A two-dimensional exciton with Rashba coupling in both bands

In effective atomic units, H = ½p² + (σ_xp_y − σ_yp_x) + 0.2(τ_xp_y − τ_yp_x) − 1/r describes the relative motion at zero total momentum, with Pauli matrices σ and τ for the two carriers and no exchange. Enclose E, the lowest level with J_z = L_z + (σ_z + τ_z)/2 = 0 and odd parity under x → −x combined with σ_xτ_x, in the 2D continuum.

Bounds are rounded outwards (lower ones down, upper ones up), and each ε up to which W ≥ 0 is proved is rounded down. Gaps and percentages come from the printed numbers.

The mirror parity makes the two helicities opposite, so the couplings subtract. Without the attraction, H₀ has in this sector the lowest band ½p² − √((0.8p_y)² + (0.8p_x)²). Its minimum is at |p| = 0.8, where the energy is E₀ = −0.8²/2 = −0.32. Below, a label (m, spin) stands for its normalized projection on the mirror sector, so that m = 0 with ↑↓ has the spinor (|↑↓⟩ − |↓↑⟩)/√2.

Absorbing the coupling into a matrix gauge field costs at most (1.44 + 1.44)/2, so the diamagnetic inequality gives E ≥ −2 − 1.44 = −3.44. Giving 0.355p² to the attraction puts its lowest level in this sector, n = 1/2, at −2/0.71. Then the band of H₀ − 0.355p² starts at −0.8²/0.58 = −32/29. Together, E ≥ −3.921. From above, the trial function e^(−λr) with n, m, spin = 1/2, 0, ↑↓ has ⟨H⟩ = 0.5λ² − 2λ, and λ = 2 gives E ≤ −2.

To prove E ≥ ε, show that H − ε has no negative eigenvalue. For a share t of the kinetic energy, write H − ε = [t(p² + λ²)/2 − 1/r] + W. The bracket is diagonal in the Sturmians, which are Coulomb functions with the common exponent λ and ⟨1/r⟩ = 1. Its entries are tλn − 1, with n = radial nodes + |m| + ½, so only the first few are negative. If W ≥ 0, then W ≥ WP(PWP)⁻¹PW for any projector P (Aronszajn), and with P on a few Sturmians that leaves a finite matrix. For one function φ, with w = ⟨s, Wφ⟩ on each Sturmian s, the determinant changes sign, so that one negative eigenvalue is lifted, if ⟨φ, Wφ⟩ + Σw²/(tλn − 1) < 0. Sturmians left out of a table have w = 0.

Take t = 0.68, λ = 2.2 and ε = −2.684. Then the band of H₀ − 0.34p² starts at −0.8²/0.64 = −1. That is at least ε + tλ²/2 = −1.0384, so W ≥ 0. For the single Sturmian φ with n, m, spin = 1/2, 0, ↑↓,
  Wφ = [0.352/r + 0.264 + (σ_xp_y − σ_yp_x) + 0.2(τ_xp_y − τ_yp_x)]φ.
The table has each operator's element between s and φ at λ = 1. By scaling, w is their sum with the weights 0.264/2.2 = 0.12, 1 and 0.2, plus 0.352 for s = φ.
s (n, m, spin) | overlap | σ_xp_y − σ_yp_x | τ_xp_y − τ_yp_x | w | tλn − 1 | w²/(tλn − 1)
1/2, 0, ↑↓ | 1/2 | 0 | 0 | 0.4120 | −0.252 | −0.6736
3/2, 0, ↑↓ | −1/2 | 0 | 0 | −0.06000 | 1.244 | 0.0029
3/2, 1, ↓↓ | 0 | √2/2 | −√2/2 | 0.5657 | 1.244 | 0.2572
The last column and ⟨φ, Wφ⟩ = 0.4120 add up to −0.0015 < 0. That lifts the bracket's only negative entry, so E ≥ −2.684.

A mixture φ = Σ c·s does better, at t = 0.72, λ = 2 and ε = −2.6. Then the band of H₀ − 0.36p² starts at −0.8²/0.56 = −8/7. That covers ε + tλ²/2 = −1.16. With ⟨X⟩ for ⟨s, Xφ⟩ at λ = 2,
  w = ⟨s, Wφ⟩ = 0.56·n·c + 0.6⟨1⟩ + ⟨σ_xp_y − σ_yp_x⟩ + 0.2⟨τ_xp_y − τ_yp_x⟩.
s (n, m, spin) | c | ⟨1⟩ | ⟨σ_xp_y − σ_yp_x⟩ | ⟨τ_xp_y − τ_yp_x⟩ | w | tλn − 1 | w²/(tλn − 1)
1/2, 0, ↑↓ | 15 | 3.500 | −2.121 | 2.121 | 4.603 | −0.28 | −75.67
3/2, 0, ↑↓ | 1 | −3.000 | 0 | 0 | −0.9600 | 1.16 | 0.7945
3/2, 1, ↓↓ | −3 | −2.2500 | 10.607 | −10.607 | 4.616 | 1.16 | 18.37
5/2, 0, ↑↓ | 0 | −0.5000 | 2.121 | −2.121 | 1.397 | 2.6 | 0.7506
5/2, 1, ↓↓ | 0 | 1.299 | 1.225 | −1.225 | 1.759 | 2.6 | 1.190
Here Σ cw = 54.24 and the last column sums to −54.56. Their total is negative, so E ≥ −2.6.

Now P takes all Sturmians with n ≤ N. The upper bound is Rayleigh–Ritz's in the same shells, with its own λ, and both are checked in interval arithmetic.
N | functions | λ | t | lower | upper | gap/binding | seconds, given λ
1/2 | 1 | 2.3 | 0.656 | −2.670 | −2.00 | 0.30 | 0.009
3/2 | 3 | 2.3 | 0.64 | −2.5895 | −2.568 | 0.0095 | 0.007
5/2 | 5 | 2.3 | 0.64 | −2.58517 | −2.58397 | 5.3e-4 | 0.007
9/2 | 9 | 2.3 | 0.64 | −2.5849721 | −2.5849701 | 8.8e-7 | 0.007
The binding energy obeys 2.2649701 ≤ E₀ − E ≤ 2.2649721, and relative gaps use its lower end. The earlier lower bounds fall short of the best upper one by 38% (diamagnetic inequality), 59% (shared kinetic energy), 4.4% (one-function projection) and 0.66% (mixture).

Perturbation theory from −2 adds −0.64 (|m| = 1) at second order. Its total, −2.6400, is below the best lower bound by 2.4% of the binding energy.

At N = 5/2 and λ = 2.3, a small t leaves more Sturmians with tλn < 1, and a large t makes W ≥ 0 fail sooner:
t | 1/(tλ) | W ≥ 0 is proved up to ε = | lower
0.06 | 7.25 | −0.500 | none found
0.2 | 2.17 | −0.929 | −2.5940
0.4 | 1.09 | −1.592 | −2.5866
0.64 | 0.679 | −2.582 | −2.58517
0.81 | 0.537 | −3.827 | −3.83

The best Ritz function's moments (uncertified), with the first trial's in brackets, are ⟨1/r⟩ ≈ 4.08 (4.00), ⟨r⟩ ≈ 0.485 (0.500), ⟨σ_xp_y − σ_yp_x⟩ ≈ −1.36 (0), ⟨τ_xp_y − τ_yp_x⟩ ≈ 1.36 (0) and ⟨σ·τ⟩ ≈ −2.40 (−3.00). The weights of abs(m) = 0 and 1 are 0.8510 and 0.1490.

Other levels, bounded the same way:
sector | level | lower | upper | level − E ≥ | ≤
J_z = 0, even mirror parity | 1 | −3.2288 | −3.2287 | −0.6439 | −0.6437
J_z = 1 | 1 | −2.9544 | −2.9543 | −0.3695 | −0.3693
J_z = 2 | 1 | −1.2703 | −1.2702 | 1.3146 | 1.3148

Varying a factor on the coupling:
factor | E₀ | binding at least | at most
0.3 | −0.0288 | 2.0282 | 2.0283
0.7 | −0.1568 | 2.1414 | 2.1415
1 | −0.32 | 2.2649 | 2.2650
1.4 | −0.6272 | 2.4576 | 2.4578